O₂¹⁴⁺ at a bond length of 0.2: a lower bound from the local energy of a Jastrow function, built term by term from a shortlist

Two electrons move around these fixed nuclei, with positions (x, y, z) in bohr:
  1: charge 8 at (0, 0, −0.1)
  2: charge 8 at (0, 0, 0.1)
E is the ground-state energy. In atomic units, without the constant repulsion between the nuclei, H = −∇²/2 + V, where ∇ acts on the coordinates of both electrons, u is the distance between them, and V is 1/u plus the sum over electrons and nuclei of −(charge)/(distance). Write Δ for ∇².
A variational calculation with many Gaussians gives −149.854, a little above E (computed). The task is to prove a lower bound without a basis set.

Terms that are alike share a coefficient, and are written as sums:
  Σ is over all the nuclei
  Σ_K is over the pair (1, 2), 0.20 apart
Inside a sum, a is an electron's distance from the first nucleus and b from the second. So |∇a| = 1 and Δa = 2/a, and c = ∇a·∇b is the cosine of the angle between the directions to the two nuclei. Also r² = x² + y² + z². A term for one electron stands for its sum over both.
Terms for both electrons depend on u and, inside a sum, on the electrons' distances a₁ and a₂ from the nucleus, on Hylleraas's coordinates s = a₁ + a₂ and t = a₁ − a₂, and on the scalar product h of their positions measured from it. In those terms p = a₁a₂, and c is instead h/p, the cosine of the angle between the electrons. Then
  |∇s|² = 2, |∇t|² = 2, |∇u|² = 2, |∇h|² = (s² + t²)/2, ∇s·∇t = 0, ∇s·∇u = s(1 − c)/u, ∇s·∇h = sc, ∇t·∇u = t(1 + c)/u, ∇t·∇h = −tc, ∇u·∇h = −u, Δs = 2s/p, Δt = −2t/p, Δu = 4/u, Δh = 0.
They may also use v = z/√(0.02 + r²) and w = z/(0.02 + r²), with a subscript for the electron.

The local energy of φ = exp(−S) is
  W = Hφ/φ = V + ΔS/2 − |∇S|²/2.
For any state ψ, integration by parts gives ⟨ψ|H − W|ψ⟩ = ∫|∇ψ − ψ∇φ/φ|²/2 ≥ 0, so E ≥ inf W (Barta's inequality). Here S must be finite inside the region. It may have cusps, but no kink across a surface, which would add a delta function to W. W is concave in the coefficients of S, so optimizing them is a convex problem with one constraint for each configuration, and only a few constraints are active. Adding a multiple of f to S changes W at the rate Δf/2 − ∇S·∇f. It can raise the best bound by at most its coefficient times the sum of these rates, weighted by the active constraints' Lagrange multipliers. Limits are for ε → 0⁺. Where W diverges, the constraint is that its leading coefficient is not negative, and the rates are those of that coefficient. The rates use the printed coefficients. Multipliers and optimized values are only computed. The multipliers add up to 1, apart from those where W diverges, and negligible ones are left out. “Proved” means that W ≥ the bound was verified for all configurations by interval arithmetic on boxes, with 1/r as a coordinate far away, and with each pole bounded through its coefficient. In six dimensions that is costly, so only the last S is proved. To keep it affordable, the optimization holds the coefficient of each pole at a nucleus above 0.096, and that of 1/u above 0.15. The proved bound is rounded down, and the gaps and the final percentage come from the printed energies.

Start with S = α Σ(a), a product of orbitals on all the nuclei. W's poles at the nuclei must not be negative, so α ≥ 8. But far away all the ∇a are parallel, so |∇S|² tends to at least 512, and the best bound is only −256. S needs each cusp only near its own nucleus.

The first new term comes from a scan of logarithms and reciprocals of sums over the nuclei, with constants sized from the charges and the variational calculation. Every candidate in turn is added, with all the coefficients roughly optimized, and one is picked by how much of the gap to the computed E it closes, with a penalty for its length. The other candidates shown are sampled afterwards, favouring those that gain, but leaving out any that beat it or nearly tie.

Round 1. About 20 candidates are tried for a term βf, including these:
  f = 1/Σ(1/(0.5 + a)), for which, with m for the sum, ∇m = Σ((−1/(0.5 + a)²)∇a), Δm = Σ(2/(0.5 + a)³ − 2/(a(0.5 + a)²)) and Δf = 2|∇m|²/m³ − Δm/m².
  f = ln(Σ(exp(−6a))), for which, with m for the sum, ∇m = Σ((−6 exp(−6a))∇a), Δm = Σ((36 − 12/a) exp(−6a)) and Δf = Δm/m − |∇m|²/m².
  f = ln(Σ(1/(0.5 + a)²)), for which, with m for the sum, ∇m = Σ((−2/(0.5 + a)³)∇a), Δm = Σ(6/(0.5 + a)⁴ − 4/(a(0.5 + a)³)) and Δf = Δm/m − |∇m|²/m².
  f = ln(Σ(1/(0.5 + a)⁴)), for which, with m for the sum, ∇m = Σ((−4/(0.5 + a)⁵)∇a), Δm = Σ(20/(0.5 + a)⁶ − 8/(a(0.5 + a)⁵)) and Δf = Δm/m − |∇m|²/m².
  f = ln(Σ(exp(−15a))), for which, with m for the sum, ∇m = Σ((−15 exp(−15a))∇a), Δm = Σ((225 − 30/a) exp(−15a)) and Δf = Δm/m − |∇m|²/m².
With all the coefficients optimized again:
  f | best β | bound
  1/Σ(1/(0.5 + a)) | 37 | −157
  ln(Σ(exp(−6a))) | −1.6 | −155
  ln(Σ(1/(0.5 + a)²)) | −4.2 | −172
  ln(Σ(1/(0.5 + a)⁴)) | −1.3 | −166
  ln(Σ(exp(−15a))) | −0.34 | −163
Keep ln(Σ(exp(−6a))), so that S = α Σ(a) + β ln(Σ(exp(−6a))).
Refined further, the optimum has β ≈ −1.6 and α ≈ 0.807, and before rounding gives inf W ≈ −155.1 (computed), which leaves a gap of 5.2 to the computed E.
At the optimum, the active constraint is:
  (1) electron 1 at (−0.09, 0, 0.1), 0.090 from nucleus 2; electron 2 at (0.09, 0, −0.1), 0.090 from nucleus 1; u ≈ 0.27: multiplier 1

Later terms often gain nothing until others are there, so a larger search, which is not shown, first makes a shortlist. From about 150 simple terms, sized in the same way, it adds many to S, picking each to reduce the mean square of W's shortfall below a goal near the computed E. It then drops the least useful of them until 10 are left, and repeats the adding and dropping twice more.
The later rounds go back to the S of round 1, and only decide in what order to add these terms, and when to stop. Each optimizes roughly with every unused one, then fully with the three that look best, and keeps the best of those. Their pairs are tried too, and the best pair is kept instead if it does clearly better and none of the three gains much alone. Only then are the pairs shown, without near-ties. A few other terms are drawn at random for comparison. They are never kept, and are left out if they nearly tie with the best of the three, or beat it.

Round 2. The shortlist has 10 candidates for a term γf, and these look best:
  f = ln(0.2 + u), Δf = 4/(u(0.2 + u)) − 2/(0.2 + u)².
  f = √(0.05 + r²), Δf = 3/√(0.05 + r²) − r²/((0.05 + r²)√(0.05 + r²)).
  f = Σ(t²/(0.2 + u)²), Δf = Σ(4/(0.2 + u)² − 4t²/(p(0.2 + u)²) − 8t²(2 + c)/(u(0.2 + u)³) + 12t²/(0.2 + u)⁴).
Others, for comparison:
  f = Σ(t²/(0.1 + s)), Δf = Σ(4/(0.1 + s) − 4t²/(p(0.1 + s)) − 2st²/(p(0.1 + s)²) + 4t²/(0.1 + s)³).
  f = Σ(√(0.05 + a²)), Δf = Σ(3/√(0.05 + a²) − a²/((0.05 + a²)√(0.05 + a²))).
With all the coefficients optimized again:
  f | rate at (1) | best γ | bound
  ln(0.2 + u) | −25 | −0.054 | −153.9
  √(0.05 + r²) | 1.6 | 1.4 | −153.7
  Σ(t²/(0.2 + u)²) | 15 | 0.076 | −154.2
  Σ(t²/(0.1 + s)) | 5.1 | 0.049 | −154.9
  Σ(√(0.05 + a²)) | 3.6 | 0.32 | −154.1
Keep √(0.05 + r²), so that S = α Σ(a) + β ln(Σ(exp(−6a))) + γ√(0.05 + r²).
Refined further, the optimum has γ ≈ 1.42, β ≈ −1.8 and α ≈ −0.214, and before rounding gives inf W ≈ −153.7 (computed), which leaves a gap of 3.8.
At the optimum, the active constraints are:
  (1) electron 1 at (−0.115, 0, 0), 0.15 from nuclei 1 and 2; electron 2 at (0.179, 0, 0.001), 0.20 from nucleus 2; u ≈ 0.29: multiplier 1
  (2) electron 1 at (ε, 0, 0.1), on nucleus 2; electron 2 at (0.31, 0, −0.06), 0.31 from nucleus 1; u ≈ 0.35: εW → α − 4.61β − 8 (to three digits), multiplier 7.4

Round 3. The shortlist has nine candidates for a term δf, and these look best:
  f = Σ(h/(0.1 + s)), Δf = Σ(−2hs/(p(0.1 + s)²) − 2sc/(0.1 + s)² + 4h/(0.1 + s)³).
  f = ln(0.2 + u).
  f = z²/√(1/200 + r²), Δf = −7z²/((1/200 + r²)√(1/200 + r²)) + 3r²z²/((1/200 + r²)²√(1/200 + r²)) + 2/√(1/200 + r²).
Another, for comparison:
  f = Σ(t²/((0.2 + s)²(0.2 + u))).
With all the coefficients optimized again:
  f | rates at (1), (2) | weighted sum | best δ | bound
  Σ(h/(0.1 + s)) | 12, 0 | 12 | 0.11 | −152.6
  ln(0.2 + u) | −28, 0 | −28 | −0.069 | −151.9
  z²/√(1/200 + r²) | 13, 0 | 13 | 0.079 | −152.8
  Σ(t²/((0.2 + s)²(0.2 + u))) | 23, −6.9 | −28 | no gain (meaning under about 1% of what is left to gain)
Keep ln(0.2 + u), so that S = α Σ(a) + β ln(Σ(exp(−6a))) + γ√(0.05 + r²) + δ ln(0.2 + u).
Refined further, the optimum has δ ≈ −0.0684, γ ≈ 1.2, β ≈ −1.74 and α ≈ 0.0623, and before rounding gives inf W ≈ −151.88 (computed), which leaves a gap of 2.0.
At the optimum, the active constraints are:
  (1) electron 1 at (0.075, 0, 0.069), 0.081 from nucleus 2; electron 2 at (0.254, 0, −0.084), 0.25 from nucleus 1; u ≈ 0.24: multiplier 0.47
  (2) electron 1 at (0.086, 0, 0.084), 0.087 from nucleus 2; electron 2 at (0.087, 0, −0.084), 0.088 from nucleus 1; u ≈ 0.17: multiplier 0.3
  (3) electron 1 at (−0.154, 0, 0), 0.18 from nuclei 1 and 2; electron 2 at (0.154, 0, 0), 0.18 from nuclei 1 and 2; u ≈ 0.31: multiplier 0.23
  (4) electron 1 at (ε, 0, 0.1), on nucleus 2; electron 2 at (0.55, 0, −0.34), 0.60 from nucleus 1; u ≈ 0.70: εW → α − 4.61β − 8 (to three digits), multiplier 4.2

Round 4. The shortlist has eight candidates for a term ηf, and these look best:
  f = Σ_K(1/(0.005 + ab)), Δf = Σ_K(−2a/(b(0.005 + ab)²) − 2b/(a(0.005 + ab)²) − 2c/(0.005 + ab)² + 2a²/(0.005 + ab)³ + 2b²/(0.005 + ab)³ + 4abc/(0.005 + ab)³).
  f = Σ_K(1/(0.05 + ab)), Δf = Σ_K(−2a/(b(0.05 + ab)²) − 2b/(a(0.05 + ab)²) − 2c/(0.05 + ab)² + 2a²/(0.05 + ab)³ + 2b²/(0.05 + ab)³ + 4abc/(0.05 + ab)³).
  f = v₁v₂.
Others, for comparison:
  f = Σ(t²/(0.3 + u)²), Δf = Σ(4/(0.3 + u)² − 4t²/(p(0.3 + u)²) − 8t²(2 + c)/(u(0.3 + u)³) + 12t²/(0.3 + u)⁴).
  f = u/(0.2 + u), Δf = 4/(u(0.2 + u)) − 8/(0.2 + u)² + 4u/(0.2 + u)³.
With all the coefficients optimized again:
  f | rates at (1), (2), (3), (4) | weighted sum | best η | bound
  Σ_K(1/(0.005 + ab)) | 3500, 6600, 3900, −8000 | −29000 | −0.0000069 | −151.76
  Σ_K(1/(0.05 + ab)) | 210, 19, 460, −80 | −130 | −0.0031 | −151.72
  v₁v₂ | 7.5, 21, 0, 0 | 9.8 | 0.032 | −151.71
  Σ(t²/(0.3 + u)²) | −21, −0.28, 11, −1.4 | −13 | −0.018 | −151.81
  u/(0.2 + u) | 0.085, 3.2, −13, 0 | −2.0 | −0.026 | −151.83
Some pairs, as ηf + ζg:
  f | g | best η, ζ | bound
  v₁v₂ | Σ_K(1/(0.05 + ab)) | 0.030, −0.0050 | −151.36
  Σ_K(1/(0.05 + ab)) | Σ_K(1/(0.005 + ab)) | −0.0024, −0.0000019 | −151.71
  v₁v₂ | Σ_K(1/(0.005 + ab)) | 0.025, −0.0000067 | −151.59
Keep v₁v₂ and Σ_K(1/(0.05 + ab)), so that S = α Σ(a) + β ln(Σ(exp(−6a))) + γ√(0.05 + r²) + δ ln(0.2 + u) + ηv₁v₂ + ζ Σ_K(1/(0.05 + ab)).
Refined further, the optimum has ζ ≈ −0.00508, η ≈ 0.0292, δ ≈ −0.0596, γ ≈ 1.5, β ≈ −1.67 and α ≈ 0.0266, and before rounding gives inf W ≈ −151.36 (computed), which leaves a gap of 1.5.
At the optimum, the active constraints are:
  (1) electron 1 at (0.044, 0, 0.078), 0.049 from nucleus 2; electron 2 at (0.181, 0, −0.07), 0.18 from nucleus 1; u ≈ 0.20: multiplier 0.58
  (2) electron 1 at (−0.165, 0, 0), 0.19 from nuclei 1 and 2; electron 2 at (0.165, 0, 0), 0.19 from nuclei 1 and 2; u ≈ 0.33: multiplier 0.31
  (3) electron 1 at (0, 0, 0.146), 0.046 from nucleus 2; electron 2 at (0, 0, 0.316), 0.22 from nucleus 2; u ≈ 0.17: multiplier 0.11

Round 5. The shortlist has six candidates for a term κf, and these look best:
  f = Σ(t²/(0.2 + u)²).
  f = Σ(t²u/(0.1 + s)³), Δf = Σ(4t²(2 + c)/(u(0.1 + s)³) + 4u/(0.1 + s)³ − 4t²u/(p(0.1 + s)³) + 6st²(c − 1)/(u(0.1 + s)⁴) − 6st²u/(p(0.1 + s)⁴) + 24t²u/(0.1 + s)⁵).
  f = (w₁ − w₂)²/(0.2 + u).
Others, for comparison:
  f = Σ(t²/((0.2 + s)²(0.2 + u))).
  f = Σ(ln(0.5 + s + u)), Δf = Σ(4/(u(0.5 + s + u)) + 2s/(p(0.5 + s + u)) − 4/(0.5 + s + u)² − 2s(1 − c)/(u(0.5 + s + u)²)).
  f = Σ_K(1/(a + b)), Δf = Σ_K(−2/(a(a + b)²) − 2/(b(a + b)²) + 4(1 + c)/(a + b)³).
With all the coefficients optimized again:
  f | rates at (1), (2), (3) | weighted sum | best κ | bound
  Σ(t²/(0.2 + u)²) | −43, 14, −79 | −29 | −0.023 | −151.05
  Σ(t²u/(0.1 + s)³) | 4.3, 12, 18 | 8.2 | 0.018 | −151.26
  (w₁ − w₂)²/(0.2 + u) | −6100, 1700, −1300 | −3200 | −0.00013 | −151.07
  Σ(t²/((0.2 + s)²(0.2 + u))) | −63, 22, −71 | −38 | −0.012 | −151.12
  Σ(ln(0.5 + s + u)) | 16.6, −36.7, 9.92 | −0.66 | no gain
  Σ_K(1/(a + b)) | −100, 180, 180 | 18 | 0.0017 | −151.35
Keep Σ(t²/(0.2 + u)²), so that S = α Σ(a) + β ln(Σ(exp(−6a))) + γ√(0.05 + r²) + δ ln(0.2 + u) + ηv₁v₂ + ζ Σ_K(1/(0.05 + ab)) + κ Σ(t²/(0.2 + u)²).
Refined further, the optimum has κ ≈ −0.0227, ζ ≈ −0.00468, η ≈ 0.0354, δ ≈ −0.0789, γ ≈ 1.65, β ≈ −1.7 and α ≈ −0.0976, and before rounding gives inf W ≈ −151.06 (computed), which leaves a gap of 1.2.
At the optimum, the active constraints are:
  (1) electron 1 at (0.164, 0, 0), 0.19 from nuclei 1 and 2; electron 2 at (−0.164, 0, 0.001), 0.19 from nuclei 1 and 2; u ≈ 0.33: multiplier 0.45
  (2) electron 1 at (0.069, 0.002, 0.133), 0.077 from nucleus 2; electron 2 at (0.18, 0, 0.011), 0.20 from nucleus 2; u ≈ 0.16: multiplier 0.44
  (3) electron 1 at (0, 0, 0.054), 0.046 from nucleus 2; electron 2 at (0, 0, −0.054), 0.046 from nucleus 1; u ≈ 0.11: multiplier 0.11
  (4) electron 1 at (ε, 0, 0.1), on nucleus 2; electron 2 at (0.3/ε, 0, 0.9/ε), far away: εW → α − 4.61β − 80ζ − 8 (to three digits), multiplier 3

Round 6. The shortlist has five candidates for a term νf, and these look best:
  f = Σ_K(1/(0.005 + ab)).
  f = (w₁ − w₂)²/(0.2 + u).
  f = z²/√(1/200 + r²).
Others, for comparison:
  f = Σ(t²/(0.2 + s)²), Δf = Σ(4/(0.2 + s)² − 4t²/(p(0.2 + s)²) − 4st²/(p(0.2 + s)³) + 12t²/(0.2 + s)⁴).
  f = Σ(u/(0.2 + s)), Δf = Σ(4/(u(0.2 + s)) − 2s(1 − c)/(u(0.2 + s)²) − 2su/(p(0.2 + s)²) + 4u/(0.2 + s)³).
With all the coefficients optimized again:
  f | rates at (1), (2), (3), (4) | weighted sum | best ν | bound
  Σ_K(1/(0.005 + ab)) | 3700, 6700, −18000, −8000 | −21000 | −0.000017 | −150.77
  (w₁ − w₂)²/(0.2 + u) | 1700, −2200, −26000, 0 | −3100 | −0.000077 | −150.83
  z²/√(1/200 + r²) | 11, −2.7, 4.7, 0 | 4.3 | 0.065 | −150.84
  Σ(t²/(0.2 + s)²) | 12, 8.5, −13, 0 | 7.7 | 0.022 | −150.92
  Σ(u/(0.2 + s)) | −37, 28, 95, 0 | 6.1 | 0.0053 | −151.03
Keep Σ_K(1/(0.005 + ab)), so that S = α Σ(a) + β ln(Σ(exp(−6a))) + γ√(0.05 + r²) + δ ln(0.2 + u) + ηv₁v₂ + ζ Σ_K(1/(0.05 + ab)) + κ Σ(t²/(0.2 + u)²) + ν Σ_K(1/(0.005 + ab)).
Refined further, the optimum has ν ≈ −0.000017, κ ≈ −0.0404, ζ ≈ −0.00248, η ≈ 0.0249, δ ≈ −0.0828, γ ≈ 1.85, β ≈ −1.72 and α ≈ −0.188, and before rounding gives inf W ≈ −150.77 (computed), which leaves a gap of 0.92.
At the optimum, the active constraints are:
  (1) electron 1 at (0.053, 0, 0.138), 0.065 from nucleus 2; electron 2 at (0.182, 0, 0.028), 0.20 from nucleus 2; u ≈ 0.17: multiplier 0.39
  (2) electron 1 at (−0.2, 0, 0), 0.22 from nuclei 1 and 2; electron 2 at (0.2, 0, 0), 0.22 from nuclei 1 and 2; u ≈ 0.40: multiplier 0.33
  (3) electron 1 at (−0.01, 0.04, 0.06), 0.057 from nucleus 2; electron 2 at (0.05, 0, −0.06), 0.064 from nucleus 1; u ≈ 0.14: multiplier 0.26
  (4) electron 1 at (0, 0, 0.119), 0.019 from nucleus 2; electron 2 at (0, 0, 1/ε), far away: multiplier 0.02
  (5) electron 1 at (ε, 0, 0.1), on nucleus 2; electron 2 at (0.2/ε, 0, 1/ε), far away: εW → α − 4.61β − 80ζ − 8000ν − 8 (to three digits), multiplier 0.3

Round 7. The shortlist has four candidates for a term τf, and these look best:
  f = Σ(t²u/(0.1 + s)³).
  f = z²/√(1/200 + r²).
  f = (w₁ − w₂)²/(0.2 + u).
Others, for comparison:
  f = Σ(u²/(0.5 + s)²), Δf = Σ(12/(0.5 + s)² − 8s(1 − c)/(0.5 + s)³ − 4su²/(p(0.5 + s)³) + 12u²/(0.5 + s)⁴).
  f = Σ(t⁴/(0.2 + s)⁴), Δf = Σ(24t²/(0.2 + s)⁴ − 8t⁴/(p(0.2 + s)⁴) − 8st⁴/(p(0.2 + s)⁵) + 40t⁴/(0.2 + s)⁶).
With all the coefficients optimized again:
  f | rates at (1), (2), (3), (4), (5) | weighted sum | best τ | bound
  Σ(t²u/(0.1 + s)³) | 13, 9.8, 20, 0, 0 | 14 | 0.014 | −150.62
  z²/√(1/200 + r²) | −5.8, 9.4, 5.5, −29, 0 | 1.7 | 0.031 | −150.74
  (w₁ − w₂)²/(0.2 + u) | −2400, 930, −15000, 0, 0 | −4500 | −0.000061 | −150.59
  Σ(u²/(0.5 + s)²) | 10, −20, 15, 0, 0 | 1.2 | no gain
  Σ(t⁴/(0.2 + s)⁴) | 3.4, 0, 6.0, 0, 0 | 2.9 | 0.012 | −150.74
Keep (w₁ − w₂)²/(0.2 + u), so that S = α Σ(a) + β ln(Σ(exp(−6a))) + γ√(0.05 + r²) + δ ln(0.2 + u) + ηv₁v₂ + ζ Σ_K(1/(0.05 + ab)) + κ Σ(t²/(0.2 + u)²) + ν Σ_K(1/(0.005 + ab)) + τ(w₁ − w₂)²/(0.2 + u).
Refined further, the optimum has τ ≈ −0.0000639, ν ≈ −0.000018, κ ≈ −0.0306, ζ ≈ −0.00305, η ≈ 0.016, δ ≈ −0.0802, γ ≈ 1.89, β ≈ −1.71 and α ≈ −0.197, and before rounding gives inf W ≈ −150.59 (computed), which leaves a gap of 0.74.
At the optimum, the active constraints are:
  (1) electron 1 at (0.048, 0, 0.128), 0.056 from nucleus 2; electron 2 at (0.208, 0, −0.003), 0.23 from nuclei 1 and 2; u ≈ 0.21: multiplier 0.47
  (2) electron 1 at (−0.185, 0, 0), 0.21 from nuclei 1 and 2; electron 2 at (0.185, 0, 0), 0.21 from nuclei 1 and 2; u ≈ 0.37: multiplier 0.32
  (3) electron 1 at (0.05, 0, 0), 0.11 from nuclei 1 and 2; electron 2 at (−0.05, 0, 0), 0.11 from nuclei 1 and 2; u ≈ 0.10: multiplier 0.12
  (4) electron 1 at (−0.003, 0, 0.069), 0.031 from nucleus 2; electron 2 at (0.054, 0, 0.007), 0.11 from nucleus 2; u ≈ 0.084: multiplier 0.09
  (5) electron 1 at (ε, 0, 0.1), on nucleus 2; electron 2 at (0.6/ε, 0, 0.8/ε), far away: εW → α − 4.61β − 80ζ − 8000ν − 8 (to three digits), multiplier 0.29

Round 8. The shortlist has three candidates for a term ξf:
  f = z²/√(1/200 + r²).
  f = Σ(h/(0.1 + s)).
  f = Σ(t²u/(0.1 + s)³).
Others, for comparison:
  f = Σ(t²/(0.2 + u)), Δf = Σ(4/(0.2 + u) − 4t²/(p(0.2 + u)) − 4t²(2 + c)/(u(0.2 + u)²) + 4t²/(0.2 + u)³).
  f = Σ(t²u/(0.5 + s)²), Δf = Σ(4t²(2 + c)/(u(0.5 + s)²) + 4u/(0.5 + s)² − 4t²u/(p(0.5 + s)²) + 4st²(c − 1)/(u(0.5 + s)³) − 4st²u/(p(0.5 + s)³) + 12t²u/(0.5 + s)⁴).
  f = Σ_K(1/(a² + b²)), Δf = Σ_K(−12/(a² + b²)² + 8a²/(a² + b²)³ + 8b²/(a² + b²)³ + 16abc/(a² + b²)³).
  f = Σ(t²/((0.3 + s)²(0.3 + u))).
With all the coefficients optimized again:
  f | rates at (1), (2), (3), (4), (5) | weighted sum | best ξ | bound
  z²/√(1/200 + r²) | −5.5, 10, 23, 12, 0 | 4.5 | 0.044 | −150.46
  Σ(h/(0.1 + s)) | −8.97, 13.6, −0.776, −6.39, 0 | −0.53 | no gain
  Σ(t²u/(0.1 + s)³) | 7.1, 10, 12, 17, 0 | 9.5 | 0.010 | −150.51
  Σ(t²/(0.2 + u)) | −3.6, 7.0, 13, −2.0, −2.0 | 1.3 | no gain
  Σ(t²u/(0.5 + s)²) | 0.498, 1.75, 0.764, 1.13, −4.00 | −0.17 | no gain
  Σ_K(1/(a² + b²)) | 2100, 1900, −11000, −9700, 0 | −600 | no gain
  Σ(t²/((0.3 + s)²(0.3 + u))) | −10.1, 11.5, 36.5, −24.8, 0 | 1.1 | no gain
Keep z²/√(1/200 + r²), so that S = α Σ(a) + β ln(Σ(exp(−6a))) + γ√(0.05 + r²) + δ ln(0.2 + u) + ηv₁v₂ + ζ Σ_K(1/(0.05 + ab)) + κ Σ(t²/(0.2 + u)²) + ν Σ_K(1/(0.005 + ab)) + τ(w₁ − w₂)²/(0.2 + u) + ξz²/√(1/200 + r²).
Refined further, the optimum has ξ ≈ 0.0431, τ ≈ −0.0000763, ν ≈ −0.0000118, κ ≈ −0.0233, ζ ≈ −0.00268, η ≈ 0.0172, δ ≈ −0.0754, γ ≈ 1.83, β ≈ −1.75 and α ≈ −0.271, and before rounding gives inf W ≈ −150.46 (computed), which leaves a gap of 0.61.
At the optimum, the active constraints are:
  (1) electron 1 at (0.062, 0, 0.138), 0.073 from nucleus 2; electron 2 at (0.219, 0, −0.041), 0.23 from nucleus 1; u ≈ 0.24: multiplier 0.57
  (2) electron 1 at (−0.067, 0, 0.016), 0.11 from nucleus 2; electron 2 at (0.067, 0, 0.016), 0.11 from nucleus 2; u ≈ 0.13: multiplier 0.28
  (3) electron 1 at (0, 0, 0.15), 0.050 from nucleus 2; electron 2 at (0, 0, 0.64), 0.54 from nucleus 2; u ≈ 0.49: multiplier 0.08
  (4) electron 1 at (0, 0, −0.06), 0.040 from nucleus 1; electron 2 at (0, 0, 0.06), 0.040 from nucleus 2; u ≈ 0.12: multiplier 0.04
  (5) electron 1 at (0, 0.02, 0.06), 0.045 from nucleus 2; electron 2 at (0.18, 0, −0.09), 0.18 from nucleus 1; u ≈ 0.24: multiplier 0.03
  (6) electron 1 at (ε, 0, 0.1), on nucleus 2; electron 2 at (0.2/ε, 0, 1/ε), far away: εW → α − 4.61β − 80ζ − 8000ν − 8 (to three digits), multiplier 0.47

Round 9. The shortlist has two candidates for a term θf:
  f = Σ(h/(0.1 + s)).
  f = Σ(t²u/(0.1 + s)³).
Another, for comparison:
  f = Σ(u²/(0.5 + s)²).
With all the coefficients optimized again:
  f | rates at (1), (2), (3), (4), (5), (6) | weighted sum | best θ | bound
  Σ(h/(0.1 + s)) | −7.3, 2.9, −19, −11, −2.2, 0 | −5.4 | −0.014 | −150.41
  Σ(t²u/(0.1 + s)³) | 9.9, 14, 3.1, 31, −21, 0 | 10 | 0.011 | −150.40
  Σ(u²/(0.5 + s)²) | 5.9, 6.0, 12, 27, 1.6, 0 | 7.1 | 0.011 | −150.41
Keep Σ(t²u/(0.1 + s)³), so that S = α Σ(a) + β ln(Σ(exp(−6a))) + γ√(0.05 + r²) + δ ln(0.2 + u) + ηv₁v₂ + ζ Σ_K(1/(0.05 + ab)) + κ Σ(t²/(0.2 + u)²) + ν Σ_K(1/(0.005 + ab)) + τ(w₁ − w₂)²/(0.2 + u) + ξz²/√(1/200 + r²) + θ Σ(t²u/(0.1 + s)³).
Refined further, the optimum has θ ≈ 0.0106, ξ ≈ 0.0473, τ ≈ −0.0000709, ν ≈ −0.00000963, κ ≈ −0.0257, ζ ≈ −0.00254, η ≈ 0.0194, δ ≈ −0.0816, γ ≈ 1.73, β ≈ −1.74 and α ≈ −0.227, and before rounding gives inf W ≈ −150.4 (computed), which leaves a gap of 0.55.
At the optimum, the active constraints are:
  (1) electron 1 at (0.075, 0, 0.132), 0.082 from nucleus 2; electron 2 at (0.185, 0, −0.044), 0.19 from nucleus 1; u ≈ 0.21: multiplier 0.57
  (2) electron 1 at (−0.055, 0, 0.024), 0.094 from nucleus 2; electron 2 at (0.055, 0, 0.024), 0.094 from nucleus 2; u ≈ 0.11: multiplier 0.19
  (3) electron 1 at (−0.03, 0, 0.063), 0.048 from nucleus 2; electron 2 at (0.214, 0, −0.07), 0.22 from nucleus 1; u ≈ 0.28: multiplier 0.15
  (4) electron 1 at (−0.017, 0, 0.133), 0.037 from nucleus 2; electron 2 at (0.145, 0, 0.65), 0.57 from nucleus 2; u ≈ 0.54: multiplier 0.09
  (5) electron 1 at (ε, 0, 0.1), on nucleus 2; electron 2 at (0.49, 0, 0.1), 0.49 from nucleus 2; u ≈ 0.49: εW → α − 4.61β − 80ζ − 2.06κ − 8000ν − 5.25θ − 8 (to three digits), multiplier 0.41

Round 10. The shortlist has one candidate for a term ωf:
  f = Σ(h/(0.1 + s)).
Another, for comparison:
  f = Σ(t⁴/(0.5 + s)⁴), Δf = Σ(24t²/(0.5 + s)⁴ − 8t⁴/(p(0.5 + s)⁴) − 8st⁴/(p(0.5 + s)⁵) + 40t⁴/(0.5 + s)⁶).
With all the coefficients optimized again:
  f | rates at (1), (2), (3), (4), (5) | weighted sum | best ω | bound
  Σ(h/(0.1 + s)) | −7.9, 0.85, 6.2, −16, 0 | −4.9 | −0.014 | −150.34
  Σ(t⁴/(0.5 + s)⁴) | 0.52, 0, −0.97, −7.3, −0.73 | −0.81 | −0.065 | −150.38
Keep Σ(h/(0.1 + s)), so that S = α Σ(a) + β ln(Σ(exp(−6a))) + γ√(0.05 + r²) + δ ln(0.2 + u) + ηv₁v₂ + ζ Σ_K(1/(0.05 + ab)) + κ Σ(t²/(0.2 + u)²) + ν Σ_K(1/(0.005 + ab)) + τ(w₁ − w₂)²/(0.2 + u) + ξz²/√(1/200 + r²) + θ Σ(t²u/(0.1 + s)³) + ω Σ(h/(0.1 + s)).
Refined further, the optimum has ω ≈ −0.0137, θ ≈ 0.0084, ξ ≈ 0.0503, τ ≈ −0.0000857, ν ≈ −0.00000925, κ ≈ −0.0222, ζ ≈ −0.0026, η ≈ 0.018, δ ≈ −0.085, γ ≈ 1.71, β ≈ −1.74 and α ≈ −0.2, and before rounding gives inf W ≈ −150.34 (computed), which leaves a gap of 0.49.

With the coefficients rounded one at a time, optimizing the rest again, and with room left for the interval arithmetic,
  S = −0.192 Σ(a) − 1.735 ln(Σ(exp(−6a))) + 1.7√(0.05 + r²) − 0.085 ln(0.2 + u) + 0.018v₁v₂ − 0.0027 Σ_K(1/(0.05 + ab)) − 0.021 Σ(t²/(0.2 + u)²) − 0.000009 Σ_K(1/(0.005 + ab)) − 0.00009(w₁ − w₂)²/(0.2 + u) + 0.05z²/√(0.005 + r²) + 0.008 Σ(t²u/(0.1 + s)³) − 0.014 Σ(h/(0.1 + s))
is proved to give E ≥ −150.4. Without the electrons' repulsion the energy would be −155.64 (computed), so the bound recovers about 91% of what the repulsion adds.